The best order of 7 unequal ions on a ring

7 classical particles move on a circle of radius 1: 1 of kind A (charge q = 1), 1 of kind B (charge q = 2), 3 of kind C (charge q = 3), 1 of kind D (charge q = 4) and 1 of kind E (charge q = 9). A pair at chord distance r adds qq′/r. Find the order in the ground state, and enclose its energy E₀.

Bounds, including the cost of other orders, are rounded outwards (lower ones down, upper ones up), and the closest rival's energy down and its slack up. Percentages come from the printed bounds.

Clusters first. Each pair is best off diametrically opposite, which gives AB 1 × 1, AC 3 × 1.5, AD 1 × 2, AE 1 × 4.5, BC 3 × 3, BD 1 × 4, BE 1 × 9, CC 3 × 4.5, CD 3 × 6, CE 3 × 13.5, DE 1 × 18. So E₀ ≥ 124. The sum of a triple's three such pair energies has the minimum (certified as below) ABC 6.228 (×3), ABD 7.859 (×1), ABE 15.824 (×1), ACC 8.437 (×3), ACD 10.611 (×3), ACE 21.231 (×3), ADE 26.573 (×1), BCC 12.079 (×3), BCD 14.893 (×3), BCE 28.524 (×3), BDE 34.671 (×1), CCC 15.588 (×1), CCD 19.019 (×3), CCE 35.587 (×3), CDE 42.503 (×3). Each pair lies in 5 triples, and dividing the total by 5 gives E₀ ≥ 139.57. The 35 clusters of 4, divided by 10, give 152.05. The 21 clusters of 5, divided by 10, give 162.63.

In a fixed cyclic order a pair's angle θ stays between 0 and 2π, and with r = 2 sin(θ/2) its energy has a second derivative of at least (1/8)qq′. Under shifts δ with Σqδ = 0, the pairs' Taylor terms ½ × (1/8)qq′(δ − δ′)² add up to (25/16)Σqδ², as Σq = 25. So trial angles with net torques G (per radian) bound their whole order by E ≥ E_trial − Σ (4/25)G²/q. Take ACCDCBE at 0, 36.7, 85, 138.3, 191.7, 235.2, 302.2 degrees. For each later particle, a row gives the distance, the pair energy and the torque on that particle, each calculated from the angles.
A₁ | 0.63, 4.764614, 7.182 | 1.351, 2.220281, 1.212 | 1.869, 2.140147, 0.408 | 1.99, 1.507853, −0.077 | 1.772, 1.128409, −0.295 | 0.967, 9.311326, −8.434
C₂ | 0.818, 10.999032, 12.266 | 1.55, 7.74249, 3.157 | 1.953, 4.609258, 0.511 | 1.974, 3.039525, −0.248 | 1.469, 18.384293, −8.497
C₃ | 0.897, 13.376757, 13.327 | 1.605, 5.608896, 2.087 | 1.933, 3.104381, 0.413 | 1.896, 14.243986, −2.397
D₄ | 0.899, 13.353542, 13.275 | 1.497, 5.344898, 2.369 | 1.98, 18.179133, 1.286
C₅ | 0.741, 8.095911, 10.146 | 1.643, 16.430415, 5.699
B₆ | 1.104, 16.306209, 12.318
particle | G | slack
A₁ | 0.004 | 2.6×10⁻⁶
C₂ | −0.007 | 2.6×10⁻⁶
C₃ | 0.048 | 0.00012
D₄ | −0.038 | 5.8×10⁻⁵
C₅ | −0.049 | 0.00013
B₆ | 0.067 | 0.00036
E₇ | −0.025 | 1.1×10⁻⁵
The rows' pair energies sum to 21.07263 + 44.774598 + 36.33402 + 36.877573 + 24.526326 + 16.306209. The minimum for ACCDCBE is therefore in [179.89067, 179.89136].

trial for ACCDCBE | lower | upper | gap/E₀
equal spacing | 157 | 183 | 14%
equilibrium rounded to 5° | 178.4 | 180.1 | 0.95%
equilibrium rounded to 1° | 179.841 | 179.897 | 0.031%
equilibrium rounded to 0.1° | 179.89067 | 179.89136 | 0.00038%
Measured from the final upper bound, the cluster bounds leave 31%, 22%, 15% and 9.6%.

The closest rival, ACDCCBE, taken at 0, 36.9, 90.5, 143.7, 191.9, 235.2, 302, has the torques −0.012, −0.006, −0.015, 0.044, −0.075, 0.013, 0.05, so it can't go below its energy less its slack, 179.89775 − 0.00050 = 179.89725. Certifying all 60 orders (up to rotation and reflection) at their equilibria, in interval arithmetic, took 0.2 s. The table has the lowest 14 and the highest two.
rank | order | spacings, each to the nearest degree | E, at least
1 | ACCDCBE | 37, 48, 53, 53, 44, 67, 58 | 179.891290
2 | ACDCCBE | 37, 54, 53, 48, 43, 67, 58 | 179.89769
3 | ACCCDBE | 37, 48, 48, 53, 49, 67, 58 | 179.9135
4 | ADCCCBE | 42, 53, 48, 48, 43, 67, 59 | 179.9326
5 | ACCDBCE | 37, 48, 53, 47, 43, 74, 58 | 180.015
6 | ABDCCCE | 31, 47, 53, 48, 49, 74, 57 | 180.036
7 | ACBDCCE | 36, 42, 47, 53, 49, 74, 58 | 180.041
8 | ACDBCCE | 37, 53, 47, 42, 49, 74, 58 | 180.050
9 | ACDCBCE | 37, 54, 53, 42, 43, 74, 58 | 180.053
10 | ABCDCCE | 31, 42, 53, 53, 49, 74, 57 | 180.061
11 | ADBCCCE | 42, 47, 42, 48, 49, 74, 59 | 180.084
12 | ACCBDCE | 37, 48, 42, 47, 54, 75, 58 | 180.084
13 | ADCCBCE | 42, 53, 48, 42, 43, 74, 59 | 180.094
14 | ACEBCCD | 36, 74, 67, 43, 48, 53, 39 | 180.101
59 | ABCCEDC | 29, 41, 49, 74, 81, 53, 34 | 180.693
60 | ABCDECC | 29, 41, 54, 81, 74, 48, 33 | 180.696
The first equilibrium's energy is at most 179.891291. So 179.891290 ≤ E₀ ≤ 179.891291, and the ground state is ACCDCBE. Any inequivalent order costs at least 0.0063 more, about 0.0035% of E₀.